Certified bond orders and spin densities of the cation of 1-azabutadiene in the Hubbard model

The neutral parent is C₃H₅N, with the SMILES C=CC=N. Its four heavy atoms, numbered in that order, have one π orbital each, and the three bonds are 1–2–3–4. The Hamiltonian is H = −t Σ hᵢⱼ + Σ εᵢnᵢ + U Σ nᵢ↑nᵢ↓, where hᵢⱼ = Σσ (c†ᵢσ cⱼσ + h.c.) hops along a bond. Here t = 1 and U = 6, so energies are in units of t. The site energy εᵢ is −0.5 on nitrogen 4, and 0 elsewhere.

Consider the lowest state of this finite lattice model with three π electrons and total spin S = Sᶻ = 1/2, or the equal mixture if there are several. We bound its expectation values of 12 local operators X, such as h₁₂, Sᶻ₄, n₁↑n₁↓ and S₃·S₄. A bond's order is ⟨hᵢⱼ⟩/2.

Bounds are rounded outwards (lower ones down, upper ones up, after a tiny safety margin that can shift even round values). Ratios and percentages come from the printed numbers.

The Hückel levels are −1.712, −0.812, 0.460 and 1.565, so three free electrons leave an open shell, with one in the orbital at −0.812. Atom by atom, the frontier orbital is (0.58, 0.47, −0.20, −0.63) at −0.812. A numerical eigenvector of spin 1/2 over 24 determinants shows that the lowest doublet has ⟨H⟩ ≤ −2.7848, against −2.2905 for the best determinant found, a correlation energy of 0.4943. So that doublet's ⟨X⟩ lies between the least and greatest values over all moments that obey its ceiling on ⟨H⟩, make ⟨A†B⟩ a positive semidefinite matrix, and have ⟨A†Z⟩ = 0 for Z = Σnᵢ − 3 and the total Sᶻ − 1/2 and S⁺. Operators that lead to an impossible sector are set to annihilate the state. A and B run over 1, cᵢσ, nᵢ, nᵢ↑nᵢ↓, cᵢ↑cᵢ↓ and the spins Sᵢ and the families below, together with adjoints, spin-rotated images and i ↔ j.

level | added | moments | ⟨H⟩ ≥ | room under the ceiling | room/correlation energy | seconds for all X
1 | nᵢ↓cᵢ↑ on the 4 atoms | 126 | −3.2385 | 0.4537 | 92% | 2.1
2 | Sᶻᵢcⱼ↑ + S⁻ᵢcⱼ↓ on the 3 bonds | 200 | −2.8618 | 0.0770 | 16% | 3.9
3 | Sᶻᵢcₖ↑ + S⁻ᵢcₖ↓ on the 2 pairs i, k two bonds apart; Sᵢ×Sⱼ on the 3 bonds; three-site density matrices, ρ ⪰ 0 on the 2 connected triples | 526 | −2.7851 | 0.0003 | 0.061% | 30
4 | stationarity conditions, ⟨[H, A†B]⟩ = 0, true of any eigenstate, for A and B of the form cᵢ↑ or nᵢ↓cᵢ↑ | 540 | −2.7850 | 0.0002 | 0.040% | 36

Each end of each interval on ⟨X⟩ has its own verified certificate.

X | free electrons | level 1 | level 2 | level 3 | level 4 | trial state
h₁₂ | 1.220 | [0.37, 1.54] | [0.70, 1.23] | [0.9819, 1.0145] | [0.9976, 0.9994] | 0.9984
h₂₃ | 1.110 | [0.17, 1.40] | [0.77, 1.20] | [0.9771, 1.0031] | [0.9894, 0.9912] | 0.9900
h₃₄ | 1.457 | [0.26, 1.57] | [0.60, 1.23] | [0.9046, 0.9468] | [0.9243, 0.9266] | 0.9260
h₁₂ − h₃₄ | −0.237 | [−0.84, 0.94] | [−0.40, 0.51] | [0.0419, 0.1032] | [0.0712, 0.0749] | 0.0724
Sᶻ₁ | 0.169 | [−0.24, 0.48] | [−0.01, 0.39] | [0.2321, 0.2554] | [0.2425, 0.2445] | 0.2440
Sᶻ₂ | 0.111 | [−0.23, 0.39] | [−0.12, 0.21] | [0.0143, 0.0276] | [0.0207, 0.0214] | 0.0209
Sᶻ₃ | 0.020 | [−0.23, 0.39] | [−0.16, 0.18] | [−0.0500, −0.0402] | [−0.0455, −0.0447] | −0.0453
Sᶻ₄ | 0.200 | [−0.24, 0.50] | [−0.01, 0.43] | [0.2676, 0.2930] | [0.2795, 0.2814] | 0.2804
n₁↑n₁↓ | 0.043 | [−0.001, 0.108] | [−0.001, 0.044] | [0.0098, 0.0126] | [0.0111, 0.0113] | 0.0112
n₂↑n₂↓ | 0.147 | [−0.001, 0.136] | [0.003, 0.074] | [0.0302, 0.0348] | [0.0324, 0.0326] | 0.0325
S₂·S₃ | −0.112 | [−0.63, 0.44] | [−0.30, −0.02] | [−0.1617, −0.1465] | [−0.1548, −0.1533] | −0.1542
S₃·S₄ | −0.193 | [−0.67, 0.44] | [−0.49, −0.05] | [−0.3065, −0.2779] | [−0.2931, −0.2911] | −0.2924

Level 3 proves that bond 1–2 has a higher order than 3–4, that the interaction lowers ⟨n₁↑n₁↓⟩, that the interaction lowers ⟨S₃·S₄⟩ and that the spin density on atom 3 is negative. Subtracting level 4's intervals of h₁₂ and h₃₄ would give [0.0710, 0.0751], 1.11 times as wide as bounding the difference itself.

A worse trial state raises the ceiling. At level 3 the interval for h₃₄ then grows like this:

ceiling raised by | room | interval | width/√room
0 | 0.0003 | [0.9046, 0.9468] | 2.4
0.0003 | 0.0006 | [0.8949, 0.9563] | 2.5
0.0009 | 0.0012 | [0.8813, 0.9694] | 2.5
0.004 | 0.0043 | [0.8398, 1.0081] | 2.6

From the first row to the third, the width goes as the room to the power 0.53, near the ½ expected if the least energy at fixed ⟨X⟩ is quadratic in ⟨X⟩.